Random springs in a harmonic nbo net: the zero-point energy

Atoms of mass 1 on the infinite nbo net (the face and edge centres of a cubic lattice, with square-planar bonds) have one displacement x each. A site has 4 neighbours. A bond costs ½K(x_i − x_j)², with K = 1, and each site has a tether ½x². Independently, with probability 1/2, each bond has its stiffness multiplied by 9.
Bound the quantum ground-state energy per atom, e, with ħ = 1.

Bounds and ranges, including those in percent, are rounded outwards (lower ends down, upper ends up). Gaps and other percentages come from the printed bounds.

Let ξ = 1 or 9 be the factor on a bond's stiffness, so that ξ_k = ⟨ξᵏ⟩ = 5, 41, 365, 3281. With D the force-constant matrix in mass-weighted coordinates, e = ½ tr √D per atom. This is 1.09320 to 1.09321 if every ξ = 1, and 2.93375 to 2.93378 if every ξ = 9. It is jointly concave in the ξ's and, as a trace norm, jointly convex in their square roots. By Jensen's inequality, the uniform crystal with ξ = 5 gives e ≤ 2.215, and that with ξ = 4 = ⟨√ξ⟩² gives e ≥ 1.994. Raising one ξ lowers D^(−1/2), and with it the slope of e in any other, so e is also concave in the probability. Two pure domains thus give e ≥ 1/2 × 1.09320 + 1/2 × 2.93375 ≥ 2.013.

At most μ₀ = 1 mode per atom can have ω > 0. The moments μ_k = tr Dᵏ per atom are sums over closed walks on the springs. Staying on one has the weight K(1/m_i + 1/m_j), and stepping to another at the same atom ±K/m (a tether is a spring with one end fixed). Using one bond j times brings a factor ξ_j:
μ₁ = 1 + 4ξ₁ = 21
μ₂ = 1 + 8ξ₁ + 8ξ₂ + 12ξ₁² = 669
μ₃ = 1 + 12ξ₁ + 24ξ₂ + 36ξ₁² + 16ξ₃ + 72ξ₁ξ₂ + 24ξ₁³ = 25545
μ₄ = 1 + 16ξ₁ + 48ξ₂ + 72ξ₁² + 64ξ₃ + 288ξ₁ξ₂ + 96ξ₁³ + 32ξ₄ + 192ξ₁ξ₃ + 108ξ₂² + 312ξ₁²ξ₂ + 24ξ₁⁴ = 1069989

Now 2e sums ω over the modes, and μ_k sums ω²ᵏ. By Hölder's inequality, e ≤ ½√(μ₀μ₁) ≤ 2.2913 and e ≥ ½√(μ₁³/μ₂) ≥ 1.8603. Polynomials that are nonnegative for ω ≥ 0 and have no odd power beyond ω, summed over the modes, do better:
(ω − 3)²(ω − 6)²(ω² + 18ω + 99) = ω⁶ − 108ω⁴ + 6075ω² − 26244ω + 32076 ≥ 0, so 52488e ≤ 32076μ₀ + 6075μ₁ − 108μ₂ + μ₃, or e ≤ 2.1519.
ω(ω − 4)²(ω − 7)²(149ω³ + 3278ω² + 25589ω + 74536) = 149ω⁸ − 20154ω⁶ + 987029ω⁴ − 25852400ω² + 58436224ω ≥ 0, so 116872448e ≥ 25852400μ₁ − 987029μ₂ + 20154μ₃ − 149μ₄, or e ≥ 2.0362.

Such polynomials with n double roots need the moments up to μ_2n, and the best roots are Gauss nodes. The moments are exact, from an expansion in the fluctuations of ξ with the listed number of terms.
n | μ_2n/μ_(2n−1) | terms | e ≥ | e ≤ | gap/upper bound | seconds from n − 1 to n
2 | 41.9 | 115 | 2.041 | 2.149 | 5.0% | 0.003
3 | 46.2 | 927 | 2.094 | 2.131 | 1.7% | 0.007
4 | 48.8 | 7190 | 2.1131 | 2.1270 | 0.65% | 0.03
5 | 50.5 | 54886 | 2.1200 | 2.1259 | 0.28% | 0.3
6 | 51.8 | 415424 | 2.12283 | 2.12547 | 0.12% | 3
7 | 52.8 | 3124008 | 2.12401 | 2.12532 | 0.062% | 24
In all, 2.12401 ≤ e ≤ 2.12532.

The random mixture lies 5.48% to 5.56% above two pure domains. At other probabilities, with n = 6:
probability | μ₁ | μ₂ | e ≥ | e ≤ | excess over domains
0.1 | 8.2 | 126.28 | 1.31516 | 1.31774 | 2.9% to 3.2%
0.25 | 13 | 301 | 1.6347 | 1.6381 | 5.2% to 5.5%
0.75 | 29 | 1133 | 2.55345 | 2.55506 | 3.22% to 3.30%
0.9 | 33.8 | 1457.48 | 2.78658 | 2.78778 | 1.34% to 1.39%